Which operators carry a lower bound: two empty orbitals and two lone pairs of thioacetaldehyde with its C2–S bond stretched to 3.20 Å

Thioacetaldehyde (C₂H₄S, SMILES CC=S, with its heavy atoms numbered from the left), with its C2–S bond stretched from 1.61 to 3.20 Å. Its heavy atoms lie in the xy plane. We keep 4 electrons in 4 localized RHF/6-31G* orbitals, and freeze the other 28. Filled in the mean field: 1 = sp(C2), 2 = p(S). Empty: 3 = pz(C2), 4 = p′(S).

Let a_p and b_p remove an up and a down electron from orbital p, and E_pq = a_p†a_q + b_p†b_q. Then H = Σ h_pq E_pq + ½ Σ (pq|rs) (E_pq E_rs − δ_qr E_ps) is defined by these rounded integrals, with h_pq = h_qp and (pq|rs) = (qp|rs) = (rs|pq). Any others are set to zero. That can drop small repulsion integrals, apart from their mean field, which we add to h. With that and the rounding, this H is only a model of the active space. Energies are in millihartree.
h11 = −1443, h22 = −1217, h33 = −1161, h44 = −1244, h14 = −4
(11|11) = 603, (11|22) = 196, (11|33) = 517, (11|44) = 243, (22|22) = 468, (22|33) = 158, (22|44) = 409, (33|33) = 604, (33|44) = 194, (44|44) = 453
(13|13) = 64, (14|14) = 36, (24|24) = 25, (34|34) = 3
(11|14) = 91, (22|14) = −46, (33|14) = 86, (44|14) = −45
(12|24) = −5, (13|34) = 14

E₀ is the lowest energy of this finite-basis H for 4 electrons with total spin 0. ⟨H⟩ is linear in the moments γ_pq = ⟨E_pq⟩ and Γ(pq|rs) = ⟨E_pq E_rs⟩ − δ_qr γ_ps, the spin-free one- and two-electron reduced density matrices (RDMs). As H is real, we can take the state to be real, with γ_pq = γ_qp and Γ(pq|rs) = Γ(rs|pq) = Γ(qp|sr). Minimizing ⟨H⟩ over all values of the moments that meet a chosen set of necessary conditions is a semidefinite program, and gives a lower bound (the variational 2-RDM method, or bootstrap).

Our operators are the excitations E_pq, the triplet excitations M_pq = √6 b_p†a_q, the singlet pairs S_pq = b_q a_p + b_p a_q, the triplet pairs T_pq = √6 a_q a_p, the hole pairs S† and T†, and c_p = √2 a_p and c†. The square roots only clear fractions. Averaging a state over all directions of its spin leaves γ and Γ unchanged, so we always do so, for trial states too. Then γ and Γ determine the averages of our operators' products, through ⟨a_p†a_q⟩ = γ_pq/2, ⟨a_p†b_r†b_s a_q⟩ = [2Γ(pq|rs) + Γ(ps|rq)]/6 and ⟨a_p†a_r†a_s a_q⟩ = [Γ(pq|rs) − Γ(ps|rq)]/6, and the same with a and b exchanged.

The N-representability conditions that we impose are:
- Sum rules, two for the number of electrons and one for the total spin: Σ γ_pp = 4, Σ_r Γ(pq|rr) = 3γ_pq and Σ_r Γ(pr|rq) = 0.
- The square O†O has ⟨O†O⟩ ≥ 0 for every real combination O of the operators in a chosen basis, so that their moment matrix ⟨A†B⟩ is positive semidefinite. It has a block for each type of operator, and the constant 1 counts as type E. Complete blocks give the P (S, T), Q (S†, T†) and G (E, M) conditions.

For a cubic operator O, the three-body terms cancel in the anticommutator {O†, O} = O†O + OO†, which we take as its square. So ⟨{O†, O}⟩ ≥ 0 is one more condition on the same moments (Erdahl). Cubic operators in the basis get blocks of their own, with entries ⟨{A†, B}⟩. The blocks Ec and Ma hold the products E_pq c_r (spin 1/2) and M_pq a_r (spin 3/2), and if complete they give the T2 condition. Sc and Ta hold S_pq c_r (spin 1/2) and T_pq a_r (spin 3/2), and give T1. Not all are independent, as S_pq c_r + S_qr c_p + S_rp c_q = 0.

This H is small enough to diagonalize, so we do that first. To make a trial state, we take the main kets of the exact lowest state, and optimize and round their amplitudes. This trial state, which we don't normalize, gives an upper bound. In its kets, pq creates the singlet pair a_p†b_q† + a_q†b_p†, and pp creates a_p†b_p†.
ψ = 50|14 23⟩ − 29|11 23⟩ + 25|13 24⟩ + 7|23 44⟩
Its energy is U ≈ −3495.893. The orbitals hold 1.17, 1.00, 1.00 and 0.83 electrons. By the gap we mean U minus the lower bound, and by a gain or loss a rise or fall of the lower bound. We also use E₀ to judge our progress and decide when to stop.

With every linear and quadratic operator in the basis the gap is 6.06, and we keep those throughout. We start with all 116 cubic operators as well. The bound is then −3496.227, and the gap is 0.334. The question is which of our operators the bound needs, if we let the gap grow to a limit of about 3.2. Choices are made before rounding, and ties or very near ties are broken arbitrarily. Gains, losses and computed bounds follow from the rounded gaps, so a very small gain or loss shows as zero. Moments, matrix entries, weights and other diagnostics are each rounded from unrounded values, so they can disagree in the last digits, or show as zero when small. Numbers are computed in floating point unless they are called proved. Proved bounds are rounded outwards, and the windows between them come from the printed numbers. By the minimizer we mean the optimal moments, taken near their analytic centre if they aren't unique.

block | operators | gap without it | gap with no other cubic block
Ec | 64 | 0.934 | 0.394
Ma | 24 | 0.334 | 0.934
Sc | 24 | 0.334 | 0.934
Ta | 4 | 0.334 | 6.06

To make the search smaller, we first try removing each whole block, largest first, and do so unless the total loss would be too great. That removes blocks Ec, Ma and Ta, which leaves a gap of 0.934. We then try removing each operator in turn, and drop S11c2, S12c4, S13c2, S13c4, S14c2, S24c1, S24c3, S33c2 and S44c2, which add little. That leaves a gap of 0.934. From here we remove one operator at a time. Removing an operator is like adding an infinite ε to its diagonal entry in the moment matrix. As ε grows, the bound falls at the rate Z, the operator's diagonal entry in the certificate's Gram matrix. But Z shrinks as other operators take over, at first over the range r = −Z/(dZ/dε). So Zr is a rough guide to the loss. It is usually too low, and far too low if the others can't take over fully. One extra solve gives Z and r for every operator, from the interior-point solver's Hessian on the central path at a barrier weight of gap/200. The first time, we try every removal by solving again. After that we try the four with the least Zr, five at random, and those that lost least when last tried. We take the one that loses least, and the tables show it with a random sample of the others that we tried.

With 15 operators left, the gap is 0.934. We try 15 removals, and show 9.
operator | Z | r | Zr | loss
S11c3 | 2.3 | 0.11 | 0.25 | 0.329
S11c4 | 0.53 | 0.11 | 0.058 | 0.050
S12c3 | 2.8 | 0.015 | 0.042 | 0.014
S22c3 | 2.3 | 0.10 | 0.23 | 0.159
S22c4 | 3.4 | 0.048 | 0.16 | 0.078
S23c4 | 1.2 | 0.029 | 0.035 | 0.014
S33c4 | 0.022 | 0.69 | 0.015 | 0.022
S34c1 | 11 | 0.025 | 0.28 | 0.997
S44c3 | 0.35 | 0.67 | 0.23 | 0.188
We remove S12c3, which takes three electrons from sp(C2), p(S) and pz(C2). That makes S34c1 matter more: its loss rises from 0.997 to 1.940.
The new minimizer has Γ(11|33) = 0.84 (1.17 in ψ) and γ22 = 1.18 (1.00 in ψ). For A = S12c3, B = S23c1, C = S23c4 and D = S34c2,
⟨{A†, A}⟩ = 4 − 2γ11 − 2γ22 − 2γ33 + 2Γ(11|22) + Γ(11|33) + 2Γ(12|21) + Γ(22|33) = 1.7749
⟨{A†, B}⟩ = −2 + γ11 + γ22 + γ33 − Γ(11|22) − Γ(12|21) + Γ(13|31) − Γ(22|33) − Γ(23|32) = −2.0700, ⟨{B†, B}⟩ = 4 − 2γ11 − 2γ22 − 2γ33 + Γ(11|22) + Γ(11|33) + 2Γ(22|33) + 2Γ(23|32) = 2.522
⟨{A†, C}⟩ = γ14 − Γ(12|24) + Γ(13|34) − Γ(14|22) = −0.4225, ⟨{B†, C}⟩ = −2γ14 + Γ(14|22) + Γ(14|33) = 0.0163, ⟨{C†, C}⟩ = 4 − 2γ22 − 2γ33 − 2γ44 + 2Γ(22|33) + Γ(22|44) + 2Γ(23|32) + Γ(33|44) = 2.530
⟨{A†, D}⟩ = γ14 − Γ(12|24) − Γ(13|34) − Γ(14|22) − Γ(14|33) = −0.0326, ⟨{B†, D}⟩ = γ14 + Γ(12|24) − Γ(13|34) − Γ(14|33) = 0.4062, ⟨{C†, D}⟩ = −2 + γ22 + γ33 + γ44 − Γ(22|33) − Γ(23|32) + Γ(24|42) − Γ(33|44) − Γ(34|43) = −2.0467, ⟨{D†, D}⟩ = 4 − 2γ22 − 2γ33 − 2γ44 + Γ(22|33) + Γ(22|44) + 2Γ(33|44) + 2Γ(34|43) = 1.766
So O = A + 0.7B + 0.67C + 0.6D has ⟨{O†, O}⟩ = −0.010, against 0.075 in ψ.

Next we remove these, with the gap after each: S23c1 → 0.948; S23c4 → 0.948; S34c2 → 0.948.

With 11 operators left, the gap is 0.948. We try 8 removals.
operator | Z | r | Zr | loss
S11c3 | 2.5 | 0.10 | 0.25 | 0.317
S11c4 | 0.51 | 0.10 | 0.051 | 0.047
S14c3 | 16 | 0.14 | 2.2 | 2.36
S22c3 | 1.9 | 0.10 | 0.19 | 0.145
S22c4 | 2.3 | 0.053 | 0.12 | 0.064
S33c1 | 1.9 | 0.050 | 0.10 | 0.213
S33c4 | 0.016 | 0.71 | 0.011 | 0.015
S44c3 | 0.27 | 0.70 | 0.19 | 0.174
We remove S33c4, which takes three electrons from pz(C2) and p′(S).
The new minimizer has γ22 = 1.19 (1.00 in ψ) and Γ(22|44) = 0.67 (0.83 in ψ). For A = S22c4, B = S11c4, C = S44c1 and D = S33c4,
⟨{A†, A}⟩ = 8 − 8γ22 − 4γ44 + 4Γ(22|22) + 4Γ(22|44) = 0.0412
⟨{A†, B}⟩ = 4Γ(12|12) = 0.1010, ⟨{B†, B}⟩ = 8 − 8γ11 − 4γ44 + 4Γ(11|11) + 4Γ(11|44) = 0.328
⟨{A†, C}⟩ = −4Γ(12|42) = 0.0731, ⟨{B†, C}⟩ = 4γ14 − 4Γ(11|14) − 4Γ(14|44) = 0.061, ⟨{C†, C}⟩ = 8 − 4γ11 − 8γ44 + 4Γ(11|44) + 4Γ(44|44) = 0.304
⟨{A†, D}⟩ = 4Γ(23|23) = 0.002, ⟨{B†, D}⟩ = 4Γ(13|13) = −0.29, ⟨{C†, D}⟩ = −4Γ(13|43) = −0.03, ⟨{D†, D}⟩ = 8 − 8γ33 − 4γ44 + 4Γ(33|33) + 4Γ(33|44) = 1.74
So O = A − 0.3B − 0.2C − 0.06D has ⟨{O†, O}⟩ = −0.0048, against 0 in ψ.

With 10 operators left, the gap is 0.963. We try 8 removals, and show 7.
operator | Z | r | Zr | loss
S11c4 | 0.58 | 0.19 | 0.11 | 0.169
S14c3 | 16 | 0.13 | 2.1 | 2.38
S22c1 | 0.44 | 0.59 | 0.26 | 0.402
S22c3 | 1.9 | 0.11 | 0.21 | 0.153
S22c4 | 2.4 | 0.055 | 0.13 | 0.081
S33c1 | 1.7 | 0.065 | 0.11 | 0.234
S34c1 | 15 | 0.069 | 1.0 | 2.20
We remove S22c4, which takes three electrons from p(S) and p′(S). That makes S34c1 matter more: its loss rises from 2.20 to 3.21.
The new minimizer has γ22 = 1.21 (1.00 in ψ) and Γ(22|44) = 0.64 (0.83 in ψ). For A = S22c4 and B = S11c4,
⟨{A†, A}⟩ = 8 − 8γ22 − 4γ44 + 4Γ(22|22) + 4Γ(22|44) = 0.008
⟨{A†, B}⟩ = 4Γ(12|12) = 0.129, ⟨{B†, B}⟩ = 8 − 8γ11 − 4γ44 + 4Γ(11|11) + 4Γ(11|44) = 0.33
So O = A − 0.4B has ⟨{O†, O}⟩ = −0.042, against 0 in ψ.

With 9 operators left, the gap is 1.044. We try 8 removals, and show 6.
operator | Z | r | Zr | loss
S11c3 | 3.7 | 0.16 | 0.59 | 0.386
S11c4 | 0.24 | 0.29 | 0.070 | 0.151
S14c3 | 20 | 0.26 | 5.2 | 3.32
S22c1 | 0.28 | 0.75 | 0.21 | 0.322
S33c1 | 2.7 | 0.081 | 0.22 | 0.334
S44c3 | 0.28 | 1.2 | 0.34 | 0.484
We remove S11c4, which takes three electrons from sp(C2) and p′(S).
The new minimizer has γ11 = 1.36 (1.17 in ψ) and Γ(11|33) = 0.80 (1.17 in ψ). For A = S33c1, B = S44c1, C = S11c4 and D = S22c1,
⟨{A†, A}⟩ = 8 − 4γ11 − 8γ33 + 4Γ(11|33) + 4Γ(33|33) = 0.044
⟨{A†, B}⟩ = 4Γ(34|34) = 0.053, ⟨{B†, B}⟩ = 8 − 4γ11 − 8γ44 + 4Γ(11|44) + 4Γ(44|44) = 0.333
⟨{A†, C}⟩ = −4Γ(13|43) = −0.076, ⟨{B†, C}⟩ = 4γ14 − 4Γ(11|14) − 4Γ(14|44) = 0.107, ⟨{C†, C}⟩ = 8 − 8γ11 − 4γ44 + 4Γ(11|11) + 4Γ(11|44) = 0.40
⟨{A†, D}⟩ = 4Γ(23|23) = 0.00, ⟨{B†, D}⟩ = 4Γ(24|24) = −0.69, ⟨{C†, D}⟩ = −4Γ(12|42) = 0.09, ⟨{D†, D}⟩ = 8 − 4γ11 − 8γ22 + 4Γ(11|22) + 4Γ(22|22) = 1.78
So O = A − B + 0.5C − 0.4D has ⟨{O†, O}⟩ = −0.12, against 0 in ψ.

With 8 operators left, the gap is 1.195. We try 7 removals.
operator | Z | r | Zr | loss
S11c3 | 3.6 | 0.16 | 0.58 | 0.372
S14c3 | 19 | 0.26 | 4.9 | 3.32
S22c1 | 0.35 | 0.61 | 0.21 | 0.305
S22c3 | 2.5 | 0.17 | 0.43 | 0.385
S33c1 | 3.5 | 0.091 | 0.32 | 0.396
S44c1 | 2.3 | 0.19 | 0.44 | 0.387
S44c3 | 0.26 | 0.83 | 0.22 | 0.345
We remove S22c1, which takes three electrons from sp(C2) and p(S).
The new minimizer has γ11 = 1.38 (1.17 in ψ) and Γ(11|33) = 0.79 (1.17 in ψ). For A = S44c1, B = S33c1 and C = S22c1,
⟨{A†, A}⟩ = 8 − 4γ11 − 8γ44 + 4Γ(11|44) + 4Γ(44|44) = 0.24
⟨{A†, B}⟩ = 4Γ(34|34) = 0.07, ⟨{B†, B}⟩ = 8 − 4γ11 − 8γ33 + 4Γ(11|33) + 4Γ(33|33) = 0.02
⟨{A†, C}⟩ = 4Γ(24|24) = −0.67, ⟨{B†, C}⟩ = 4Γ(23|23) = 0.03, ⟨{C†, C}⟩ = 8 − 4γ11 − 8γ22 + 4Γ(11|22) + 4Γ(22|22) = 1.76
So O = A − 0.9B + 0.4C has ⟨{O†, O}⟩ = −0.15, against 0 in ψ.

With 7 operators left, the gap is 1.500. We try 6 removals.
operator | Z | r | Zr | loss
S11c3 | 4.2 | 0.13 | 0.55 | 0.464
S22c3 | 4.5 | 1.8 | 8.1 | 2.47
S33c1 | 3.9 | 0.065 | 0.25 | 0.120
S34c1 | 20 | 0.14 | 2.8 | 3.30
S44c1 | 0.30 | 0.20 | 0.060 | 0.082
S44c3 | 0.40 | 1.6 | 0.64 | 1.188
We remove S44c1, which takes three electrons from sp(C2) and p′(S).
The new minimizer has Γ(11|33) = 0.78 (1.17 in ψ) and γ11 = 1.38 (1.17 in ψ). For A = S33c1 and B = S44c1,
⟨{A†, A}⟩ = 8 − 4γ11 − 8γ33 + 4Γ(11|33) + 4Γ(33|33) = 0
⟨{A†, B}⟩ = 4Γ(34|34) = 0.084, ⟨{B†, B}⟩ = 8 − 4γ11 − 8γ44 + 4Γ(11|44) + 4Γ(44|44) = 0.23
So O = A − 0.3B has ⟨{O†, O}⟩ = −0.030, against 0 in ψ.

With 6 operators left, the gap is 1.582. We try 5 removals.
operator | Z | r | Zr | loss
S11c3 | 4.3 | 0.16 | 0.69 | 0.440
S14c3 | 21 | 0.20 | 4.2 | 3.17
S33c1 | 3.0 | 0.038 | 0.11 | 0.038
S34c1 | 21 | 0.13 | 2.7 | 3.25
S44c3 | 0.35 | 1.8 | 0.63 | 1.186
We remove S33c1, which takes three electrons from sp(C2) and pz(C2).
The new minimizer has Γ(11|33) = 0.76 (1.17 in ψ) and γ11 = 1.39 (1.17 in ψ). For A = S33c1,
⟨{A†, A}⟩ = 8 − 4γ11 − 8γ33 + 4Γ(11|33) + 4Γ(33|33) = −0.033
So O = A has ⟨{O†, O}⟩ = −0.033, against 0 in ψ.

With 5 operators left, the gap is 1.620. We try 5 removals.
operator | Z | r | Zr | loss
S11c3 | 3.9 | 0.23 | 0.90 | 0.413
S14c3 | 23 | 0.35 | 8.1 | 3.13
S22c3 | 4.7 | 5.3 | 25 | 2.65
S34c1 | 24 | 0.28 | 6.7 | 3.28
S44c3 | 0.31 | 1.4 | 0.43 | 1.148
We remove S11c3, which takes three electrons from sp(C2) and pz(C2). That makes S44c3 matter more: its loss rises from 1.148 to 1.96.
The new minimizer has γ11 = 1.44 (1.17 in ψ) and Γ(11|33) = 0.65 (1.17 in ψ). For A = S11c3, B = S14c3 and C = S22c3,
⟨{A†, A}⟩ = 8 − 8γ11 − 4γ33 + 4Γ(11|11) + 4Γ(11|33) = 0.494
⟨{A†, B}⟩ = −4γ14 + 4Γ(11|14) + 2Γ(14|33) = −0.871, ⟨{B†, B}⟩ = 4 − 2γ11 − 2γ33 − 2γ44 + Γ(11|33) + 2Γ(11|44) + 2Γ(14|41) + Γ(33|44) = 1.55
⟨{A†, C}⟩ = 4Γ(12|12) = 0.22, ⟨{B†, C}⟩ = 4Γ(12|42) = −0.09, ⟨{C†, C}⟩ = 8 − 8γ22 − 4γ33 + 4Γ(22|22) + 4Γ(22|33) = 0.33
So O = A + 0.5B − 0.4C has ⟨{O†, O}⟩ = −0.077, against 0.21 in ψ.

We stop at four operators, the fewest that we set out to keep. The cheapest further removal, of S44c3, would leave a gap of 3.99. We end with these 4 cubic operators, for which the bound is −3497.926 and the gap is 2.033:
Block Sc: S14c3, S22c3, S34c1, S44c3

Losses don't add. Two operators that can stand in for each other lose more together than the sum, and two that need each other lose less. We try all 6 pairs that share an orbital or a block:
A | B | without A | without B | without both
S14c3 | S22c3 | 3.04 | 2.52 | 4.03
S14c3 | S34c1 | 3.04 | 3.22 | 3.25
S14c3 | S44c3 | 3.04 | 1.96 | 3.99
S22c3 | S34c1 | 2.52 | 3.22 | 4.03
S22c3 | S44c3 | 2.52 | 1.96 | 2.80
S34c1 | S44c3 | 3.22 | 1.96 | 3.82

For comparison, a greedy search upwards from no cubic operators picks these, with the gap after each: S13c4 → 4.90; S22c3 and S44c3 → 2.477; S14c3 → 2.033.

The dual solution is a certificate: it writes ⟨H⟩ as the bound plus nonnegative terms, such as weighted squares. A term's slack is its value in ψ, so the slacks add up to the gap and show where the bound, or ψ, falls short. In a tight certificate, an operator's square can therefore have a large weight only if the operator nearly annihilates ψ. A certificate's split into squares isn't unique, so squares that we quote in different places can come from different splits.

The sum-of-squares certificate for the conditions that we chose, rounded to rational numbers and verified in exact arithmetic, proves E₀ ≥ −3497.927. These are some of its main squares:
weight | operator | slack
266 | E11 + 0.9 E33 + 0.4 E14 − 1.87 + … | 0.54
76 | S33 + 0.17 S11 + 0.09 S14 | 0.18
47 | S13 + 0.35 S34 | 0.12
6.0 | S24† − 0.59 S12† | 0.34
23 | S34c1 + 0.95 S14c3 + 0.06 S22c3 − 0.03 S44c3 | 0.20
5.5 | S22c3 + 0.4 S44c3 − 0.21 S14c3 | 0.18
To see why E33 and the constant go together, note that E33|14 23⟩ = |14 23⟩. So this ket of ψ is annihilated by E33 − 1. Its square averages to 0 in ψ, against 1.0 for E33 alone.
Note that S34c1|14 23⟩ = −0.5 S14c3|14 23⟩ and S34c1|13 24⟩ = −0.5 S14c3|14 23⟩. In ψ, |14 23⟩ and |13 24⟩ have amplitudes 50 and 25, so they cancel in S34c1 + 0.75 S14c3. Its square averages to 0.15 in ψ, against 2.4 for S34c1 alone.
Note that (S44c3)†|11 23⟩ = −(S14c3)†|14 23⟩. These kets have amplitudes −29 and 50 in ψ, so they cancel in the adjoint of S44c3 − 0.58 S14c3. Its square averages to 0.23 in ψ, against 0.77 for S44c3 alone.

With the trial state, we have proved −3497.927 ≤ E₀ ≤ −3495.893, a window of 2.034. Our earlier diagonalization gave E₀ ≈ −3495.928, so the lower bound is off by 1.999 and the upper by 0.035.